Casimir inequalities for a spin-½ Heisenberg strip with three sites, two triangles and two squares per cell

Each cell n ∈ ℤ has spins aₙ, bₙ and cₙ of length ½ (ħ = 1), and

H = Σₙ [aₙ·bₙ + aₙ·aₙ₊₁ + bₙ·bₙ₊₁ + aₙ·bₙ₊₁ + bₙ·cₙ + cₙ·aₙ₊₂ + cₙ·cₙ₊₁].

Bound the ground-state energy per cell, e, in exact rationals by adding angular momenta.

Bounds and percentage ranges are rounded outwards (lower ends down, upper ends up), but a fraction's decimal after ≈ is rounded to the nearest. The gap and percentages come from the printed bounds.

Averaged over n, let x = ⟨aₙ·bₙ⟩, y = ⟨aₙ·aₙ₊₁ + bₙ·bₙ₊₁⟩/2, z = ⟨aₙ·bₙ₊₁⟩, u = ⟨bₙ·cₙ + cₙ·aₙ₊₂⟩/2 and v = ⟨cₙ·cₙ₊₁⟩, so that e = x + 2y + z + 2u + v. A block here is two groups of spins, with one coupling inside each and one between them. The pairs in a group of total length A add up to [A(A + 1) − Σs(s + 1)]/2, and groups of lengths A ≥ B have a scalar product in [−B(A + 1), AB]. A block's lowest level, averaged over its images under the lattice's symmetries, is a linear inequality on the means, and a linear program combines these.

Single bonds give x ≥ −3/4, y ≥ −3/4, z ≥ −3/4, u ≥ −3/4 and v ≥ −3/4, so e ≥ −3/4 − 3/2 − 3/4 − 3/2 − 3/4 = −21/4 = −5.25.

Blocks of three spins:
- (a₁ + b₁ + b₂)² ≥ 3/4 (spin ½ or more) puts its three pairs' sum at or above (3/4 − 3×3/4)/2, so x + y + z ≥ −3/4 (the last optimum had −9/4).
- a₂·(a₁ + a₃) ≥ −½×(1 + 1), so y ≥ −1/2 (was −3/4).
- c₁·(b₁ + a₃) ≥ −½×(1 + 1), so u ≥ −1/2 (was −3/4).
- c₂·(c₁ + c₃) ≥ −½×(1 + 1), so v ≥ −1/2 (was −3/4).
Then e = (x + y + z) + y + 2u + v ≥ −3/4 − 1/2 − 1 − 1/2 = −11/4 = −2.75. An optimal point is x = 1/4, y = −1/2, z = −1/2, u = −1/2, v = −1/2.

Blocks of four spins:
- b₂·(b₁ + c₂ + b₃) ≥ −½×(3/2 + 1), so 2y + u ≥ −5/4 (was −3/2).
- c₁·(b₁ + c₂ + a₃) ≥ −½×(3/2 + 1), so 2u + v ≥ −5/4 (was −3/2).
- c₂·(c₁ + b₂ + c₃) ≥ −½×(3/2 + 1), so u + 2v ≥ −5/4 (was −3/2).
Then e = (x + y + z) + (1/2)(2y + u) + (2/3)(2u + v) + (1/6)(u + 2v) ≥ −3/4 − 5/8 − 5/6 − 5/24 = −29/12 ≈ −2.4167. An optimal point is x = 1/12, y = −5/12, z = −5/12, u = −5/12, v = −5/12.

Blocks of five spins:
- c₂·(c₁ + b₂ + c₃ + a₄) ≥ −½×(2 + 1), so u + v ≥ −3/4 (was −5/6).
Then e = (x + y + z) + (1/2)(2y + u) + (1/2)(u + v) + (1/2)(2u + v) ≥ −3/4 − 5/8 − 3/8 − 5/8 = −19/8 = −2.375. An optimal point is x = −1/8, y = −3/8, z = −1/4, u = −1/2, v = −1/4. Such blocks of six gain nothing in x, y, z, u and v alone.

Bring in the uncoupled p = ⟨cₙ·aₙ₊₁ + cₙ·bₙ₊₁⟩/2, q = ⟨bₙ·cₙ₊₁ + cₙ·aₙ₊₃⟩/2 and r = ⟨aₙ·cₙ₊₁ + cₙ·bₙ₊₃⟩/2, which must cancel in the end:
- With b₁ + b₂ of length 0 or 1, 2 (b₁ + b₂)·(a₁ + c₁ + c₂) + 5 b₁·b₂ is at least 0 − 15/4 = −15/4 or −5 + 5/4 = −15/4, so 2x + 5y + 2z + 4u + 2p + 2q ≥ −15/4.
- With a₁ + b₁ + c₂ of length ½ or 3/2, 3 b₂·(a₁ + b₁ + c₂) + a₁·b₁ + a₁·c₂ + b₁·c₂ is at least −9/4 − 3/4 = −3 or −15/4 + 3/4 = −3, so x + 3y + 3z + 3u + q + r ≥ −3.
- With a₁ + b₂ of length 0 or 1, 2 (a₁ + b₂)·(b₁ + a₂ + c₂) + 5 a₁·b₂ is at least 0 − 15/4 = −15/4 or −5 + 5/4 = −15/4, so 4x + 4y + 5z + 2u + 2r ≥ −15/4.
- With a₂ + b₂ of length 0 or 1, −2 c₁·(a₂ + b₂) + a₂·b₂ is at least 0 − 3/4 = −3/4 or −1 + 1/4 = −3/4, so x − 4p ≥ −3/4.
- With a₁ + b₁ of length 0 or 1, −2 c₂·(a₁ + b₁) + a₁·b₁ is at least 0 − 3/4 = −3/4 or −1 + 1/4 = −3/4, so x − 2q − 2r ≥ −3/4.
Then e = (1/3)(x + y + z) + (1/12)(2x + 5y + 2z + 4u + 2p + 2q) + (1/36)(x + 3y + 3z + 3u + q + r) + (1/12)(4x + 4y + 5z + 2u + 2r) + (1/24)(x − 4p) + (7/72)(x − 2q − 2r) + (5/12)(2y + u) + (u + v) ≥ −1/4 − 5/16 − 1/12 − 5/16 − 1/32 − 7/96 − 25/48 − 3/4 = −7/3 ≈ −2.3333. An optimal point is x = −1/12, y = −5/12, z = −1/4, u = −5/12, v = −1/3, p = 1/6, q = 1/6, r = 1/6.

All two-group blocks of up to six among nine consecutive spins (ordered a₁, b₁, c₁, a₂, …), with 17 unknowns, give e ≥ −2.0457 from 14 inequalities, a separate certificate that is not printed. The uncoupled p, q and r were picked with hindsight, by trying subsets of the means in this program's certificate.

From above, take products of blocks in which two groups at full length are coupled to their least total spin. The projection theorem gives the moments, and a bond between blocks has their product. Periods of 1, 2 and 3 cells were searched.
- Single spins, repeated every two cells: point a₁, b₁, c₂ up and c₁, a₂, b₂ down. Then x = 1/4, y = −1/4, z = −1/4, u = −1/4 and v = −1/4, so e ≤ −5/4 = −1.25.
- Pairs: nothing lower was found.
- Up to four spins, repeated every two cells: couple a₁ with a₂ to a singlet, so that ⟨a₁·a₂⟩ = −3/4; couple b₁ + c₂ (spin 1) with c₁ + b₂ (spin 1) to a singlet, so that, for example, ⟨b₁·c₁⟩ = −1/2. Then x = 0, y = (−3/4 + 2×0 − 1/2)/4 = −5/16, z = 0, u = (−2×1/2 + 2×0)/4 = −1/4 and v = (−1/2 + 0)/2 = −1/4, so e ≤ −11/8 = −1.375.

Numerically, weighted clusters of 13 spins certify e ≥ −1.941 (2 s for the best cluster tried), and a matrix-product state of bond dimension 32 certifies e ≤ −1.830 (1 s). The gap between the rational bounds −2.0457 (from all two-group blocks) and −11/8 is 0.671, about 37% of |e| ≈ 1.830. By the numerical bounds, the rational lower bound's own error is 15 to 33% of that gap.

The matrix-product state has x = 0.1745, y = −0.3506, z = −0.2826, u = −0.3490, v = −0.3237, p = 0.1946, q = 0.1944 and r = 0.1591 (uncertified). Its excess over −7/3 is the sum of each inequality's slack times its multiplier:

inequality | slack | multiplier | product
x + y + z ≥ −3/4 | 0.2913 | 1/3 | 0.0971
2x + 5y + 2z + 4u + 2p + 2q ≥ −15/4 | 1.1628 | 1/12 | 0.0969
x + 3y + 3z + 3u + q + r ≥ −3 | 0.5814 | 1/36 | 0.0162
4x + 4y + 5z + 2u + 2r ≥ −15/4 | 1.2528 | 1/12 | 0.1044
x − 4p ≥ −3/4 | 0.1461 | 1/24 | 0.0061
x − 2q − 2r ≥ −3/4 | 0.2175 | 7/72 | 0.0211
2y + u ≥ −5/4 | 0.1998 | 5/12 | 0.0833
u + v ≥ −3/4 | 0.0773 | 1 | 0.0773

These products, from the rounded means, add up to 0.5024.

With coupling J on the v bonds, e = x + 2y + z + 2u + Jv. Leaving out the uncoupled pairs, the inequalities above give:

J | optimal x, y, z, u, v | e ≥
0 to 3/2 | −1/8, −3/8, −1/4, −1/2, −1/4 | −17/8 − (1/4)J
3/2 to 4 | 0, −1/2, −1/4, −1/4, −1/2 | −7/4 − (1/2)J